Ground state of a quantum tree with six Dirichlet ends

The wires are AB, BD, EG, HI, GO, GO of length 2; EH, IK, JL, KM, CO, HO, KO of length 3; BC, CE, EF, IJ, JO of length 6. On each, the Hamiltonian is −d²/dx². At an end marked O, ψ = 0. At the vertices A to M, ψ is continuous and its outgoing slopes add up to zero. Bound the lowest level λ₁.

Bounds are rounded outwards (lower ones down, upper ones up), and the tabulated energies are rounded up. Gaps come from the printed bounds.

The total length is 63, and cutting AB, BC, BD, EF, JL or KM would isolate a part from O, so rearrangement onto an interval with one free end gives λ₁ ≥ π²/15876 ≥ 0.000621.

The torsion function w solves −w″ = 1. Its vertex values, named after the vertices, obey Σ(own − neighbour's)/ℓ = Σℓ/2, summed over a vertex's wires, of lengths ℓ:

A − B = 2
−3A + 7B − C − 3D = 30
−B + 4C − E = 45
−B + D = 2
−C + 7E − F − 3G − 2H = 51
−E + F = 18
−E + 3G = 6
−2E + 7H − 3I = 24
−3H + 6I − J − 2K = 33
−I + 4J − 2L = 45
−2I + 6K − 2M = 27
−2J + 2L = 9
−2K + 2M = 9

So (A, B, C, D, E, F, G, H, I, J, K, L, M) = (14718, 14370, 7062, 14718, 6048, 9180, 2364, 5064, 6392, 7894, 4762, 8677, 5545)/174.

wire | ℓ | w, with x from the first end | maximum | ∫w | ∫w²
AB | 2 | 2453/29 − x²/2 | 2453/29 at A | 167.8 | 14086
BC | 6 | 2395/29 − 4x − x²/2 | 2395/29 at B | 11238/29 | 25921
BD | 2 | 2395/29 + 2x − x²/2 | 2453/29 at D | 167.8 | 14086
CE | 6 | 1177/29 + 353x/174 − x²/2 | 42.64 at x = 353/174 | 7077/29 | 9953
EF | 6 | 1008/29 + 6x − x²/2 | 1530/29 at F | 8136/29 | 13291
EG | 2 | 1008/29 − 278x/29 − x²/2 | 1008/29 at E | 49.0 | 1276
EH | 3 | 1008/29 − 67x/174 − x²/2 | 1008/29 at E | 98.0 | 3212
HI | 2 | 844/29 + 419x/87 − x²/2 | 36.74 at I | 66.5 | 2221
IJ | 6 | 3196/87 + 2317x/522 − x²/2 | 46.59 at x = 2317/522 | 7665/29 | 11691
IK | 3 | 3196/87 − 847x/522 − x²/2 | 36.74 at I | 98.4 | 3250
JL | 3 | 3947/87 + 3x − x²/2 | 49.87 at L | 4208/29 | 7024
KM | 3 | 2381/87 + 3x − x²/2 | 31.87 at M | 2642/29 | 2772
CO | 3 | 1177/29 − 2093x/174 − x²/2 | 1177/29 at C | 63.1 | 1741
GO | 2 | 394/29 − 168x/29 − x²/2 | 394/29 at G | 14.3 | 132
GO | 2 | 394/29 − 168x/29 − x²/2 | 394/29 at G | 14.3 | 132
HO | 3 | 844/29 − 1427x/174 − x²/2 | 844/29 at H | 45.9 | 915
JO | 6 | 3947/87 − 2381x/522 − x²/2 | 45.37 at J | 4469/29 | 4998
KO | 3 | 2381/87 − 3979x/522 − x²/2 | 27.37 at K | 43.3 | 813

For a positive function, the least value of −w″/w is a lower bound (Barta), so λ₁ ≥ 1/max w ≥ 0.01182. As a trial state, w gives λ₁ ≤ ∫w/∫w² ≈ 2395/117514, at most 0.02039.

Grounding one more vertex (ψ = 0 there) gives a lowest level of at most λ₂. The new torsion function peaks at 49.29 for A, 49.17 for B, 48.58 for C, 49.29 for D, 73 for E, 80.97 for F, 81.79 for G, 563/7 for H, 3527/43 for I, 83.69 for J, 83.64 for K, 84.06 for L and 84.15 for M. With C grounded it has A = 44, B = 42, D = 44, E = 527/21, F = 905/21, G = 653/63, H = 530/21, I = 2152/63, J = 2777/63, K = 1643/63, L = 6121/126, M = 3853/126 and peaks at L, so Barta gives λ₂ ≥ 0.0205.

With more digits, the energy of w is 2395.210/117513.9 ≈ 0.02038235, and its variance is 63/117513.9 − 0.02038235² ≈ 0.00012067. Temple's bound is 0.02038235 − 0.00012067/(0.0205 − 0.02038235), which leaves nothing. Each further step solves −v″ = w and replaces w by v. The table gives its energy and variance, and Temple's bound both with λ₂ ≥ 0.0205 and with λ₂ ≥ 0.0283, which an exact count of levels proves.

step | upper | variance | lower, with 0.0205 | with 0.0283 | smaller gap/upper | time so far
1 | 0.020383 | 0.00012067 | no bound | 0.00514 | 75% | <1 ms
2 | 0.01777 | 1.743×10⁻⁵ | 0.01138 | 0.01611 | 9.3% | 2 ms
3 | 0.016782 | 6.27×10⁻⁶ | 0.01509 | 0.01623 | 3.3% | 5 ms
4 | 0.01643 | 2.14×10⁻⁶ | 0.01590 | 0.01624 | 1.2% | 7 ms

With the bound on λ₂ at 1.72 times the last energy, this converges slowly. On a wire of length ℓ, a solution of energy k² is fixed by its end values, which allows an exact count. The number of levels below k² is Σ⌊kℓ/π⌋ plus the number of negative Gaussian pivots of the vertex matrix with diagonal Σ cot kℓ and off-diagonals −1/sin kℓ.

Here every kℓ is below π, so only the pivots count.

k | pivots, A to M | count
0.1274 | 3.84, 4.62, 4.12, 0.060, 4.78, 0.606, 5.85, 3.71, 3.13, 3.91, 4.77, 0.496, 0.521 | 0
0.1275 | 3.84, 4.62, 4.12, 0.059, 4.69, 0.597, 5.67, 3.39, 2.73, 3.80, 4.29, 0.366, −0.247 | 1

The count alone gives 0.016230 ≤ λ₁ ≤ 0.016257. The iteration's best lower bound is sharper, so in all 0.01624 ≤ λ₁ ≤ 0.016257.